Classical Heisenberg spins on the square-octagon lattice, with J₁, J₂ and J₅

The infinite square-octagon lattice consists of the integer points (x, y) with exactly one coordinate divisible by 3, with metric R² = x² + y². Each site has a classical unit vector S in three dimensions, and H = Σ J Sᵢ·Sⱼ, counting each pair once, with couplings labelled by symmetry class.

class | R² | example | pairs per site
1 | 1 | (1,0) to (2,0) | 1/2
2 | 2 | (1,0) to (0,1) | 1
5 | 8 | (2,0) to (0,2) | 1

Bound the ground-state energy per site, E₀, for (J₁, J₂, J₅) = (8, 2, −1), (10, −3, 1), (8, 1, −1) and (12, −1, 4).

Decimal bounds are rounded outwards (lower ones down, upper ones up). Gaps come from the printed bounds.

The Luttinger–Tisza method relaxes |S| = 1 on every site to ⟨|S|²⟩ = 1 on average. The energy is then a quadratic form in Fourier modes, so E₀ ≥ min λ(k), where λ is the lowest eigenvalue of Λ = ½ Σ J e^(ik·r), summed over the separations r from one sublattice to another. Here k·r = ux + vy, and the sublattices are those of (0,1), (1,0), (0,2) and (2,0). The nonzero upper entries are
Λ₁₂ = (1/2)J₂ e^(i(u−v)) + (1/2)J₅ e^(i(−2u+2v))
Λ₁₃ = (1/2)J₁ e^(iv)
Λ₁₄ = Λ₂₃ = (1/2)J₂ e^(i(−u−v)) + (1/2)J₅ e^(i(2u+2v))
Λ₂₄ = (1/2)J₁ e^(iu)
Λ₃₄ = (1/2)J₂ e^(i(−u+v)) + (1/2)J₅ e^(i(2u−2v))

Symmetric points of the zone, with some exact eigenvalues, are:
k₁ = (0°, 0°): (J₁ − 2J₂ − 2J₅)/2, −J₁/2 (×2), (J₁ + 2J₂ + 2J₅)/2
k₂ = (60°, 0°): −J₁/2, J₁/2, and two more
k₃ = (60°, 60°): (−J₁ − 2J₂ − 2J₅)/2, J₁/2 (×2), (2J₂ + 2J₅ − J₁)/2

For (8, 2, −1), in terms of each class's mean C = ⟨Sᵢ·Sⱼ⟩, the energy per site is E = 4C₁ + 2C₂ − C₅ ≥ −7. A squared sum of the spins a, b, c, … of a cluster is never negative, and averaging it over the cluster's symmetry images constrains these means. Brackets give the classes of its pairs. Elaborate squares can do better than simple ones, but are listed only where they match the best bound from λ.
On the 4-site cluster a (1,0), b (0,1), c (3,1), d (1,3) [ab in class 2; ac, bd in a further class 4, with R² = 5; cd in 5; ad, bc in a further class 6′, with R² = 9], ⟨|2a + 2b − c − d|²⟩ = 10 + 8C₂ + 2C₅ − 8C₄ − 8C₆′, so 5 + 4C₂ + C₅ − 4C₄ − 4C₆′ ≥ 0. On the 4-site cluster a (1,0), b (2,0), c (0,1), d (3,1) [ab in 1; ac, bd in 2; ad, bc in 4; cd in 6′], ⟨|3a + 3b + c + d|²⟩ = 20 + 18C₁ + 12C₂ + 12C₄ + 2C₆′, so 10 + 9C₁ + 6C₂ + 6C₄ + C₆′ ≥ 0. On a (1,0), b (2,0), c (0,2), d (3,2) [ab in 1; ac, bd in 4; ad, bc in 5; cd in 6′], ⟨|3a + 3b − c − d|²⟩ = 20 + 18C₁ − 12C₅ − 12C₄ + 2C₆′, so 10 + 9C₁ − 6C₅ − 6C₄ + C₆′ ≥ 0. Adding these three with weights 3, 7 and 5 cancels C₄ and C₆′ and leaves 135 + 108C₁ + 54C₂ − 27C₅ ≥ 0, or L₁ = 5 + 4C₁ + 2C₂ − C₅ ≥ 0. So E + 5 = L₁ ≥ 0.
In floating point, λ = −4, −5, −5 at the symmetric points. The least found is −5, at k₂ and k₃.
Collinear spins at azimuth k·r + φ on the site at r (one φ for each sublattice), with k = (60°, 60°), φ = (0°, 180°, 120°, −60°), all at polar angle 90° (as whenever none is given), have C = (−1, −1, −1) and E = −5. So E₀ = −5. Relative to the size of the upper bound, the gaps were 40% (bonds) and 0 (squares). The lower bound used only ⟨|S|²⟩ = 1, so it holds for every mode. The uniform mode has eigenvalue 5, so at magnetization M, E ≥ −5 + 10M², and a field h ≥ 20, which adds −hM, saturates the spins.

For (10, −3, 1), E = 5C₁ − 3C₂ + C₅ ≥ −9.
On a (1,0), b (2,0), c (0,2), d (3,2) [ab in 1; ac, bd in 4; ad, bc in 5; cd in 6′], ⟨|2a + 2b + c + d|²⟩ = 10 + 8C₁ + 8C₅ + 8C₄ + 2C₆′, so 5 + 4C₁ + 4C₅ + 4C₄ + C₆′ ≥ 0. On a (1,0), b (2,0), c (0,1), d (0,2) [ab, cd in 1; ac in 2; ad, bc in 4; bd in 5], ⟨|3a + b − 3c − d|²⟩ = 20 + 12C₁ − 18C₂ − 2C₅ − 12C₄, so 10 + 6C₁ − 9C₂ − C₅ − 6C₄ ≥ 0. On a (1,0), b (0,1), c (3,1), d (1,3) [ab in 2; ac, bd in 4; cd in 5; ad, bc in 6′], ⟨|3a − 3b + c − d|²⟩ = 20 − 18C₂ − 2C₅ + 12C₄ − 12C₆′, so 10 − 9C₂ − C₅ + 6C₄ − 6C₆′ ≥ 0. Adding these three with weights 6, 5 and 1 cancels C₄ and C₆′ and leaves 90 + 54C₁ − 54C₂ + 18C₅ ≥ 0, or L₂ = 5 + 3C₁ − 3C₂ + C₅ ≥ 0. So E + 7 = L₂ + 2(1 + C₁) ≥ 0.
Here λ = −5, −6.4031, −7 at the symmetric points. The least found is −7, at k₃.
Collinear spins with k = (60°, 60°), φ = (0°, 0°, 120°, 120°) have C = (−1, 1, 1) and E = −7. So E₀ = −7. The gaps were 29% (bonds) and 0 (squares).

For (8, 1, −1), E = 4C₁ + C₂ − C₅ ≥ −6. Better, E + 5 = (1/2)L₁ + 2(1 + C₁) + (1/2)(1 − C₅) ≥ 0.
Here λ = −4, −4.4721, −4 at the symmetric points. The least found is −4.4721, at k₂. A grid of N steps along each reciprocal period misses at most B(2π/N)²/8, where B sums bounds on Λ's second derivatives in those phases. With B = 2, the grids N = 8, 64, 8192 (refined only where needed, in interval arithmetic) each have the least λ = −4.4721, and so prove E₀ ≥ −4.63, −4.4746, −4.4722.
Coplanar spins with k = (0°, 60°), φ = (0°, 164.5°, 120°, −44.5°) have C = (−0.9373099, −0.2503800, 0.2503800) and E ≤ −4.2499. Coplanar spins, optimized in the 16-site cell with periods (6,0), (0,6) (directions not listed), have C = (−0.89444, −0.44720, 0.44720) and E ≤ −4.4721. So −4.4722 ≤ E₀ ≤ −4.4721. The gaps were 34% (bonds), 12% (squares) and 0.0022% (Luttinger–Tisza, all from the grid and rounding).

For (12, −1, 4), E = 6C₁ − C₂ + 4C₅ ≥ −11.
On a (1,0), b (0,1), c (3,1), d (1,3) [ab in 2; ac, bd in 4; cd in 5; ad, bc in 6′], ⟨|2c + 2d − a − b|²⟩ = 10 + 2C₂ + 8C₅ − 8C₄ − 8C₆′, so 5 + C₂ + 4C₅ − 4C₄ − 4C₆′ ≥ 0. On a (1,0), b (2,0), c (0,1), d (3,1) [ab in 1; ac, bd in 2; ad, bc in 4; cd in 6′], ⟨|3a + 3b − c − d|²⟩ = 20 + 18C₁ − 12C₂ − 12C₄ + 2C₆′, so 10 + 9C₁ − 6C₂ − 6C₄ + C₆′ ≥ 0. On a (1,0), b (2,0), c (0,2), d (3,2) [ab in 1; ac, bd in 4; ad, bc in 5; cd in 6′], ⟨|3a + 3b + c + d|²⟩ = 20 + 18C₁ + 12C₅ + 12C₄ + 2C₆′, so 10 + 9C₁ + 6C₅ + 6C₄ + C₆′ ≥ 0. Adding these three with weights 3, 5 and 7 cancels C₄ and C₆′ and leaves 135 + 108C₁ − 27C₂ + 54C₅ ≥ 0, or L₃ = 5 + 4C₁ − C₂ + 2C₅ ≥ 0. So E + 9 = L₃ + 2(1 + C₁) + 2(1 + C₅) ≥ 0.
Here λ = −6, −7.8102, −9 at the symmetric points. The least found is −9, at k₃.
Collinear spins with k = (60°, 60°), φ = (0°, 180°, 120°, −60°) have C = (−1, −1, −1) and E = −9. So E₀ = −9. The gaps were 22% (bonds) and 0 (squares).